Effective mass along ∇x from the ground state's density, in a simple cubic lattice with space group P2₁3

In the infinite continuum, H = −∇² + (∇²√ρ)/√ρ has ground state √ρ, where

ρ = 1 − 0.2 C₁ + 0.6 C₂
C₁ = sin(x + y) + sin(x − y) + cyclic
C₂ = cos x cos y cos z

For small k along ∇x the lowest band is φ|k|². Bound φ = m/m*, which is also a mean-field condensate's superfluid fraction at this density. “+ cyclic” adds the two images, under x → y → z → x, of all the terms before it in its sum.

Bounds are rounded outwards (lower ones down, upper ones up). Percentages come from the printed numbers.

For periodic u, the state √ρ exp(iκ(x + u)) has energy κ²J, where J = ⟨ρ|∇(x + u)|²⟩ is a mean over the cell. The best u is exact to order κ², so φ = min J. Subdividing the cell proves 0.08 ≤ ρ ≤ 1.92, so φ ≥ 0.08. By Cauchy–Schwarz, any conserved current also gives a lower bound. A uniform one gives φ ≥ 1/⟨1/ρ⟩ ≥ 0.77, and straight streamlines (Leggett) the mean of each line's harmonic mean, φ ≥ 0.85. At fixed x, ρ averages to 1, so no u(x) improves on φ ≤ 1.

Any u has a residual r = ∇·ρ∇(x + u), and correcting it would lower J by exactly ⟨r (−∇·ρ∇)⁻¹ r⟩. Replacing ρ there by its extremes puts the minimum between J − R/0.08 and J − R/1.92, where R = ⟨r (−∇²)⁻¹ r⟩. These 18 waves are needed, with −∇²f = tf:

wave | t | mean square
f₁ = cos x cos y | 2 | 1/4
f₂ = sin x sin z | 2 | 1/4
f₃ = sin x cos y cos z | 3 | 1/8
f₄ = cos z | 1 | 1/2
f₅ = cos y sin z | 2 | 1/4
f₆ = sin 2x | 4 | 1/2
f₇ = cos 2x cos z | 5 | 1/4
f₈ = sin x sin 2y | 5 | 1/4
f₉ = cos 2y cos z | 5 | 1/4
f₁₀ = cos 2x cos y sin z | 6 | 1/8
f₁₁ = cos x sin 2y cos z | 6 | 1/8
f₁₂ = sin x sin y sin 2z | 6 | 1/8
f₁₃ = sin 2x cos 2y | 8 | 1/4
f₁₄ = sin 2x cos 2z | 8 | 1/4
f₁₅ = cos 2x cos 2y cos z | 9 | 1/8
f₁₆ = sin 2x cos y sin 2z | 9 | 1/8
f₁₇ = sin x sin 2y cos 2z | 9 | 1/8
f₁₈ = sin 2x cos 2y cos 2z | 12 | 1/8

∇x·∇C₁ = 2 f₁ − 2 f₂ and ∇x·∇C₂ = −f₃. So u = 0 has r = −0.4 f₁ + 0.4 f₂ − 0.6 f₃ and R = 0.4²×(1/4)/2 + 0.4²×(1/4)/2 + 0.6²×(1/8)/3 ≈ 0.05500, giving 0.312 ≤ φ ≤ 0.972, which gains nothing from below. Next vary u in f₁, f₂ and f₃.

−∇·(C₁∇f₁) = f₅ + f₆ + 3 f₁₀ + 3 f₁₁ + 2 f₁₃
−∇·(C₂∇f₁) = (1/2) f₇ + (1/2) f₉ + f₁₅
−∇·(C₁∇f₂) = f₅ + f₆ − 3 f₁₀ + 3 f₁₂ − 2 f₁₄
−∇·(C₂∇f₂) = f₁₆
−∇·(C₁∇f₃) = (1/2) f₄ − (3/2) f₇ + (3/2) f₈ + (3/2) f₉ − (5/2) f₁₅ + (5/2) f₁₆ + (5/2) f₁₇
−∇·(C₂∇f₃) = (1/4) f₆ + (1/2) f₁₃ + (1/2) f₁₄ + (3/4) f₁₈

With coefficients c₁, c₂ and c₃, J = 1 + 0.2 c₁ − 0.2 c₂ + 0.15 c₃ + 0.5 c₁² + 0.5 c₂² + 0.375 c₃². Near its minimum, u = −0.2 f₁ + 0.2 f₂ − 0.2 f₃ has J ≈ 0.9450 and
r = −0.02 f₄ + 0.03 f₆ + 0.12 f₇ − 0.06 f₈ − 0.24 f₁₀ − 0.12 f₁₁ + 0.12 f₁₂ − 0.02 f₁₃ − 0.02 f₁₄ + 0.22 f₁₅ − 0.22 f₁₆ − 0.1 f₁₇ + 0.09 f₁₈.
Then R ≈ 0.00461 (its largest parts being 26% from f₁₀, 16% from f₇ and 15% from f₁₅), so 0.887 ≤ φ ≤ 0.943. The best u has the symmetry of ∇x·∇ρ, and all such waves up to a cutoff give:

symmetrized waves in u | J ≤ | φ ≥ | φ ≤ | width/(1 − φ) | time
7 with t ≤ 3 | 0.945 | 0.889 | 0.943 | 88% | 7 ms
20 with t ≤ 6 | 0.942 | 0.916 | 0.941 | 41% | 1 ms
45 with t ≤ 12 | 0.9397 | 0.9342 | 0.9395 | 8.7% | 1 ms
109 with t ≤ 21 | 0.93909 | 0.93813 | 0.93905 | 1.5% | 2 ms
255 with t ≤ 38 | 0.93898 | 0.93885 | 0.93897 | 0.20% | 6 ms
484 with t ≤ 59 | 0.938957 | 0.938937 | 0.938957 | 0.033% | 15 ms

So 1.065011 ≤ m*/m ≤ 1.065035. Second order in ρ − 1 gives 1 − 0.05500, which is provably too high, by about 9.9% of 1 − φ.

Changing the modulation gives:

ρ | second order | certified φ
1 − 0.1 C₁ + 0.3 C₂ | 0.9863 | [0.9859, 0.9860]
1 + 0.6 C₂ | 0.9850 | [0.9845, 0.9846]
1 − 0.2 C₁ | 0.9600 | [0.9574, 0.9575]